The transverse-field Ising model on a triangulated polyhedron with 7 vertices, at Γ = 1

With Pauli matrices on 7 sites, H = C − Γ Σ Xᵢ and C = Σ J ZᵢZⱼ over 15 bonds:
J = 1 on 1–2, 1–6, 2–3, 2–4, 2–6, 2–7, 3–7, 4–6, 4–7, 5–6, 5–7, 6–7
J = −1 on 1–4, 3–4, 4–5
Bound the lowest energy E₀.

Bounds are rounded outwards (lower ones down, upper ones up), and the values g(b) are rounded down before they are summed. Errors come from the printed bounds.

C is least, −9, in 2 configurations, such as {1,3,4,5} down, which frustrates 2–6, 2–7, 6–7. So −9 − 7×1 = −16 ≤ E₀ ≤ −9. Give each site half of its bonds' energy, of size at most ½Σ|J|. Xᵢ anticommutes with that, so E₀ ≥ −3×√(1² + 1.5²) − 3×√(1² + 2.5²) − √(1² + 3²) ≥ −16.649. That ignores frustration. Sharing out only 0.35C, and bounding the rest by C's minimum, E₀ ≥ −0.65×9 − 3×√(1² + 0.525²) − 3×√(1² + 0.875²) − √(1² + 1.05²) ≥ −14.675.

No off-diagonal element is positive, so E₀ ≥ min Hψ/ψ over configurations, for any ψ > 0 (Barta). Take ψ = r^(C/2) with r = 0.714. If flipping site i raises C by 2bᵢ, then Hψ/ψ = Σ g(bᵢ) with g(b) = −b/2 − 0.714ᵇ, which is at least −3.133 at b = 6, −2.686 at 5, −2.26 at 4, −1.864 at 3, −1.51 at 2, −1.214 at 1, −1 at 0, −0.901 at −1, −0.962 at −2, −1.248 at −3, −1.848 at −4, −2.89 at −5, −4.548 at −6. The worst configuration at each value of C:
C | configurations | down spins of the worst | Hψ/ψ
−9 | 2 | {1,3,4,5} | g(6) + 3g(3) + 3g(1) ≥ −12.367
−7 | 6 | {1…5} | g(4) + 3g(3) + 2g(1) + g(−1) ≥ −11.181
−5 | 12 | {1,2,4,5} | 2g(3) + g(2) + 3g(1) + g(−1) ≥ −9.781
−3 | 18 | {1,3,4} | g(4) + 2g(3) + g(1) + 2g(−1) + g(−3) ≥ −10.252
−1 | 24 | {2} | g(5) + g(2) + 2g(1) + g(−1) + 2g(−3) ≥ −10.021
1 | 30 | {1,2,3,5} | 4g(1) + 2g(−1) + g(−4) ≥ −8.506
3 | 20 | {1,3,5} | 3g(1) + 3g(−1) + g(−6) ≥ −10.893
5 | 6 | {1,3} | 2g(1) + 2g(−1) + 2g(−3) + g(−4) ≥ −8.574
7 | 6 | {1} | g(1) + 2g(−1) + g(−2) + 2g(−3) + g(−5) ≥ −9.364
9 | 4 | {} | g(0) + 3g(−1) + 3g(−5) ≥ −12.373
So Barta's bound is E₀ ≥ −12.373.

The eigenvector certifies −10.89935 ≤ E₀ ≤ −10.89934. It has mean X ≈ 0.52, and weight ≈ 0.53 on the 2 minima of C. Optimized Barta and Rayleigh bounds, with sizes counted after symmetry, and errors from that upper end relative to the 1.89934 that it gains below −9:
  log ψ ∝ C (1 parameter): −12.367 (77%) and −10.586 (16%)
  a weight per bond (4 parameters): −11.390 (26%) and −10.819 (4.2%)
  + ZᵢZⱼ at distance 2 (6 parameters): −11.088 (9.9%) and −10.868 (1.7%)
  + any function of each bᵢ (14 parameters): −10.9044 (0.27%) and −10.89906 (0.015%)
Minimizing ⟨H⟩ subject only to ⟨O†O⟩ ≥ 0 needs no enumeration. It gives −11.270 (20%; 21 moments) with O spanned by 1 and single Paulis, −11.270 (20%; 44 moments) with bond ZZ too and −10.9085 (0.48%; 204 moments, 0.2 s) with all bond strings.

The two simple lower bounds at other fields, each retuned, with wC shared out among the sites and the rest bounded by C's minimum:
Γ | w | anticommutation ≥ | r | Barta ≥ | E₀ ≤
0.25 | 0.1 | −10.43 | 0.54 | −9.53 | −9.12
3 | 1 | −26.03 | 0.8595 | −23.66 | −22.25
10 | 1 | −71.70 | 0.952 | −70.89 | −70.37